Three electrons on a ring with a well

Three electrons (ħ = m = 1) move in the continuum on a ring of circumference 12, with −6 ≤ x ≤ 6, in the potential v(x) = −0.5χ[−0.5, 0.5], where χ is 1 on its interval and 0 elsewhere. They have the softened Coulomb repulsion w(r) = 1/√(r² + 0.25) along the chord r = (12/π)|sin(πΔx/12)|. E is the lowest doublet without flux. What does a flux Φ of half a quantum do?

Bounds, including those on w and one-electron levels, are rounded outwards (lower ones down, upper ones up). Gaps come from the printed numbers.

The lowest one-electron levels are:
Φ | orbital | free wavenumber | energy to first order in v | certified at least
0 | 1 | 0 | 0 − 0.042 | −0.097
0 | 2, 3 | ±(1/6)π | 0.137 − 0.042 ± 0.040 | 0.073, 0.135
0 | 4, 5 | ±(1/3)π | 0.548 − 0.042 ± 0.034 | 0.482, 0.540
½ | 1, 2 | ±(1/12)π | 0.034 − 0.042 ± 0.041 | −0.093, 0.033
½ | 3, 4 | ±(1/4)π | 0.308 − 0.042 ± 0.038 | 0.242, 0.303
Dropping w gives E ≥ −2 × 0.097 + 0.073 = −0.121, and w ≥ w(12/π) ≥ 0.259 for each of three pairs raises that to 0.656.

A preliminary trial state gives E ≤ 1.17. Bazley's inequality w ≥ P[P(w + c)⁻¹P]⁻¹P − c holds for any projection P and shift c > 0. If P keeps the orbital products with energy under the cutoff 1.17 + 3c, all others stay at or above 1.17, and a finite matrix gives the bound. Projected singly, the pairs in the orbitals (1,1,2), even or odd under exchange, would trade means for harmonic means:
pair | number | ⟨w⟩ | 1/⟨1/(w + 0.3)⟩ − 0.3
(1,1) even | 1 | 0.853 | 0.649
(1,2) odd | 1.5 | 0.431 − 0.117 ≈ 0.314 | 0.304
(1,2) even | 0.5 | 0.431 + 0.117 ≈ 0.548 | 0.408
First order is about −0.121 + 0.853 + 1.5 × 0.314 + 0.5 × 0.548 ≈ 1.477. The cutoff 2.07 keeps 84 doublets and gives 1.155. The best trial state's main configurations in the first eight orbitals have these uncertified weights.
orbitals | energy | in that matrix's lowest state | in the best trial state
(1,1,2) | −2 × 0.097 + 0.073 = −0.121 | 0.4635 | 0.4483
(1,2,2) | −0.097 + 2 × 0.073 = 0.049 | 0.2582 | 0.2628
(1,3,3) | −0.097 + 2 × 0.135 = 0.173 | 0.0900 | 0.0921
(1,2,4) | −0.097 + 0.073 + 0.482 = 0.458 | 0.0633 | 0.0659
(2,3,3) | 0.073 + 2 × 0.135 = 0.343 | 0.0586 | 0.0595
(1,3,5) | −0.097 + 0.135 + 0.540 = 0.578 | 0.0441 | 0.0463
(1,1,4) | −2 × 0.097 + 0.482 = 0.288 | 0.0039 | 0.0037
all others | – | 0.0184 | 0.0214

Rayleigh–Ritz gives upper bounds, and gaps are relative to w's effect, 1.28.
c | cutoff | states | lower | upper | gap | time
0.3 | 2.07 | 84 | 1.1559 | 1.1609 | 0.39% | 60 ms
1 | 4.17 | 244 | 1.1584 | 1.1598 | 0.11% | 90 ms
3 | 10.17 | 914 | 1.15923 | 1.15937 | 0.011% | 0.60 s
So 1.15923 ≤ E ≤ 1.15937. The trial state has ⟨Σw⟩ ≈ 1.08 and largest natural occupations 1.569, 0.945, 0.380, 0.066.

The same method encloses the other states.
state | bound without w | main orbitals and weight | lower | upper | minus E
lowest quartet at Φ = 0 | 0.111 | (1,2,3), 97% | 1.158703 | 1.158719 | [−0.000667, −0.000511]
lowest doublet at Φ = ½ | −0.153 | (1,1,2), 53% | 1.13174 | 1.13189 | [−0.02763, −0.02734]
lowest quartet at Φ = ½ | 0.182 | (1,2,3), 98% | 1.219550 | 1.219566 | [0.060180, 0.060336]
The flux lowers the ground state by between 0.026813 and 0.026979. The ground state is a quartet at Φ = 0 and a doublet at Φ = ½.

Other repulsions give:
w | ground state at Φ = 0 | at Φ = ½ | shift
0.1/√(r² + 0.25) | doublet [0.03667, 0.03678] | doublet [0.00693, 0.00703] | [−0.02985, −0.02964]
0.25/√(r² + 0.25) | doublet [0.25658, 0.25694] | doublet [0.22755, 0.22791] | [−0.02939, −0.02867]
0.5/√(r² + 0.25) | doublet [0.58660, 0.58718] | doublet [0.55750, 0.55808] | [−0.02968, −0.02852]
1.5/√(r² + 0.25) | quartet [1.66704, 1.66714] | doublet [1.65908, 1.65930] | [−0.00806, −0.00774]